Weighted cluster bounds for the Hubbard model on a chain with four-rings and three sites per cell at n = 5/6

Spin-½ electrons move on an infinite one-dimensional lattice with sites A, B and C in each cell. Each cell's bonds, with the far end's cell offset in brackets, are of three types:
  α: A–B
  β: A–C, B–C(1)
  γ: A–A(1), B–B(1)
Coordination numbers are 4 for A and B, and 2 for C.

  H = −Σ_bonds t T_ij + Σ_sites U d_i,

with T_ij = Σ_σ (c†_iσ c_jσ + h.c.), n_i = n_i↑ + n_i↓ and d_i = n_i↑ n_i↓. Here t = 1 and U = 3. There are n = 5/6 electrons per site, or 5/2 per cell, and e is the ground-state energy per site. How well do clusters of 2 to 8 sites, and stars, bound e from below?

Bounds are rounded outwards (lower ones down, upper ones up), and levels are rounded down unless marked “about”. Unless stated otherwise, gaps and percentages come from the printed numbers.

Single bonds. Sharing each site's terms equally among its bonds writes H − μ Σ n_i, with μ = −1.5, as a sum of two-site operators h.
  α, 1 per cell (1 = A, 2 = B): h = −T_12 + 0.75(d_1 + d_2) + 0.375(n_1 + n_2). With N = 0 to 4 electrons the lowest levels are 0, −0.625, 1.125 − 0.125√265 ≥ −0.9099, 0.875 and 3.
  β, 2 per cell (1 = A, 2 = C): h = −T_12 + 0.75 d_1 + 1.5 d_2 + 0.375 n_1 + 0.75 n_2. The levels are 0, 0.5625 − 0.0625√265 ≥ −0.4550, −0.4680, 2.8125 − 0.0625√337 ≥ 1.6651 and 4.5.
  γ, 2 per cell (1 = A, 2 = A): the same h as α.
A cell has ⟨Σ n_i⟩ = 2.5, so e ≥ [−0.9099 + 2 × (−0.468) + 2 × (−0.9099) − 1.5 × 2.5]/3 = −2.4719.

Stars. Give each site its own terms, with μ = 0.8, and half of each of its bonds. Its neighbours then enter through a single orbital 2, with hopping ½√(Σt²).
  A and B: Σt² = 4 × 1², so h = −T_12 + 3 d_1 − 0.8 n_1, with lowest levels 0, −0.4 − 0.2√29 ≥ −1.4771, −2.2415, 0.3 − 0.1√221 ≥ −1.1867 and 1.4 for N = 0 to 4.
  C: Σt² = 2 × 1², so h = −√0.5 T_12 + 3 d_1 − 0.8 n_1, with lowest levels 0, −0.4 − 0.1√66 ≥ −1.2125, −1.7075, 0.3 − 0.3√19 ≥ −1.0077 and 1.4 for N = 0 to 4.
So e ≥ [2 × (−2.2415) − 1.7075 + 0.8 × 2.5]/3 ≥ −1.3969.

Upper bounds come from trial states. Uncorrelated sites, filled at random so as to minimize just the on-site terms, have energy 0. A Hartree–Fock state in a tripled cell (local spins up to 0.29, hardly any net spin) gives e ≤ −0.9050. Matrix-product states of bond dimension 16, 40 and 100 give e ≤ −0.9560, −0.9922 and −1.0025. A gap is the distance from a lower bound to −1.0025, relative to the energy 1.0025 gained over the uncorrelated sites.

Anderson's clusters. Averaging a ground state over the lattice's symmetries keeps its energy and gives equivalent terms equal means. The equivalent sites are A ~ B. So if a cluster operator h has the same total coefficient, for each type of term, as one cell of H − μ Σ n_i, then 3e − 2.5μ = ⟨h⟩, which is at least the lowest level λ of h over all sectors of particle number and Sᶻ. Each bound has its own best μ, and a cluster's means refer to a mixture of the lowest states of h with the right density. Several clusters (I, II, …) may share h, and then their λ add. In equal sharing, each of them counts once for every symmetric copy that it has per cell. The table gives the lower bound on e when each total is shared equally, and when the shares are optimized. Sites are named by position, so B1 is site B of cell 1.
row | sites | shape | bonds | largest sector | equal weights | optimized | gap | seconds
(a) | A0 B0 C0; A0 B0 A1 | path; path | 1α 1β; 1α 1γ | 9 | −2.2991 | −2.0963 | 109% | 0.1
(b) | A0 B0 C0; A0 A1 C1 | path; path | 1α 1β; 1β 1γ | 9 | −2.0230 | −1.9636 | 96% | 0.1
(c) | A0 B0 A1 C1 | 4-ring | 1α 2β 1γ | 36 | −1.5266 | −1.4126 | 41% | 0.1
(d) | A0 B0 A1 B1 C1 | three 4-rings | 2α 2β 2γ | 100 | −1.2964 | −1.2895 | 29% | 0.1
(e) | A0 A1 B1 C1 A2 | star | 1α 1β 2γ | 100 | −1.4844 | −1.3429 | 34% | 0.1
(f) | B0 A1 B1 C1 A2 C2 | two 4-rings | 1α 4β 2γ | 400 | −1.3515 | −1.3438 | 34% | 0.2
(g) | A0 B0 A1 B1 C1 A2 | three 4-rings, one dangling site | 2α 2β 3γ | 400 | −1.2150 | −1.1475 | 14% | 0.5
(h) | A0 B0 A1 B1 C1 A2 C2 | four 4-rings | 2α 4β 3γ | 1225 | −1.2110 | −1.1291 | 13% | 2
(i) | B0 A1 B1 A2 B2 C2 A3 | three 4-rings, two dangling sites | 2α 2β 4γ | 1225 | −1.2055 | −1.1085 | 11% | 0.8
(j) | A0 B0 A1 B1 C1 A2 B2 C2 | six 4-rings | 3α 4β 4γ | 4900 | −1.1646 | −1.1057 | 10% | 7
With equal weights (f) loses to some smaller cluster. Optimized, (g) with 6 sites beats every equal-weight row. At equal size, optimized (i) beats (h) despite having fewer bonds.

Number the sites as listed, from 1. Row (a) has bonds α 12, β 13 in I and α 12, γ 13 in II. Its optimized weights, at μ = −0.58, round to
  h on I = −0.32 T_12 − 2 T_13 + 1.92 d_1 + 0.11 d_2 + 3 d_3 + 0.78 n_1 − 0.13 n_2 + 0.58 n_3.
  h on II = −0.68 T_12 − 2 T_13 + 2.51 d_1 + 1.46 d_3 + 0.25 n_1 − 0.15 n_2 + 0.41 n_3.
With 0, 1, 2, … electrons the lowest levels are about 0.00, −1.36, −1.888, −1.884, −1.78, 2.29, 7.49 on I; 0.00, −1.82, −2.951, −2.954, −2.912, 0.56, 4.99 on II. The proved minima give e ≥ [−1.8880 − 2.9541 − 0.58 × 2.5]/3 ≥ −2.0974. A separate certificate, not shown, has less rounded coefficients, and its own minima over all particle numbers give −2.0963.

Row (d) has bonds α 12 34, β 25 35, γ 13 24. Its optimized weights, at μ = 0.69, round to
  h = −(T_12 + T_34)/2 − 2(T_25 + T_35)/2 − 2(T_13 + T_24)/2 + 1.68(d_1 + d_4)/2 + 4.32(d_2 + d_3)/2 + 3 d_5 − 0.29(n_1 + n_4)/2 − 1.09(n_2 + n_3)/2 − 0.69 n_5.
The levels are about 0.00, −2.55, −4.74, −5.30, −5.594, −5.592, −4.64, −3.60, −2.12, 1.11, 4.86. The proved minimum gives e ≥ [−5.5940 + 0.69 × 2.5]/3 ≥ −1.2897. A separate certificate with less rounded coefficients gives −1.2895.

Row (g) has bonds α 12 34, β 25 35, γ 13 24 36. Its optimized weights, at μ = 0.57, round to
  h = −0.44 T_12 − 0.56 T_34 − 0.71 T_25 − 1.29 T_35 − 0.95 T_13 − 0.32 T_24 − 0.73 T_36 + 0.42 d_1 + 0.99 d_2 + 3.89 d_3 + 0.03 d_4 + 0.67 d_6 + 3 d_5 − 0.13 n_1 − 0.15 n_2 − 0.82 n_3 − 0.02 n_4 − 0.02 n_6 − 0.57 n_5.
The levels are about 0.00, −2.58, −4.46, −4.77, −4.864, −4.871, −4.865, −4.78, −4.31, −3.35, −2.20, 1.14, 5.58. The proved minimum gives e ≥ [−4.8707 + 0.57 × 2.5]/3 ≥ −1.1486. A separate certificate with less rounded coefficients gives −1.1475.

Row (i) has bonds α 23 45, β 36 46, γ 13 24 35 47. In its certificate, at μ = 0.64, h is the sum over rows of the coefficient times the average of the operators.
operators | equal share | mean at equal shares (uncertified) | optimized coefficient, rounded
T_ij on γ bonds, total −2:
  T_13, T_47 | 1/2 | 1.24 | −0.71
  T_24, T_35 | 1/2 | 0.52 | −1.29
d_i on A and B, total 6:
  d_1, d_7 | 1/3 | 0.05 | 0.52
  d_2, d_5 | 1/3 | 0.05 | 0.53
  d_3, d_4 | 1/3 | 0.16 | 4.95
n_i on A and B, total −1.28:
  n_1, n_7 | 1/3 | 0.72 | −0.14
  n_2, n_5 | 1/3 | 0.98 | −0.09
  n_3, n_4 | 1/3 | 0.91 | −1.05
The terms that leave no choice add −(T_23 + T_45)/2 − 2(T_36 + T_46)/2 + 3 d_6 − 0.64 n_6.
The levels are about 0.00, −2.33, −4.23, −4.65, −4.909, −4.926, −4.925, −4.914, −4.75, −4.57, −4.01, −3.32, −1.77, 1.39, 5.16. The proved minimum gives e ≥ [−4.9262 + 0.64 × 2.5]/3 ≥ −1.1088. A separate certificate with less rounded coefficients gives −1.1085. Equal weights let ⟨T_13⟩ exceed ⟨T_24⟩ by 0.72, and the optimum brings both to about 1.00.

Reweighting (i) gains 0.0970, or 48% of its gap at equal weights. By the unrounded bounds of separate runs, reweighting only T_ij gives 45% of that gain, only d_i gives 35% and only n_i gives 11%. Reweighting all but T_ij gives 71%, all but d_i gives 47% and all but n_i gives 72%.

The gap 0.1060 of (i) splits among the terms of H by the difference of their uncertified means:
term | coefficient per site | mean in the bound | in the best trial state | part of the gap
T_ij on α bonds | −1/3 | 0.367 | 0.437 | −0.023
T_ij on β bonds | −2/3 | 0.867 | 0.961 | −0.063
T_ij on γ bonds | −2/3 | 0.998 | 0.759 | 0.159
d_i on A and B | 2 | 0.092 | 0.100 | 0.016
d_i on C | 1 | 0.073 | 0.090 | 0.017

Result: −1.1057 ≤ e ≤ −1.0025, a gap of 10%. The lower bound comes from row (j), by a separate certificate that is not shown. The best mean-field energy found, −0.9050, is too high by 0.0975 to 0.2007.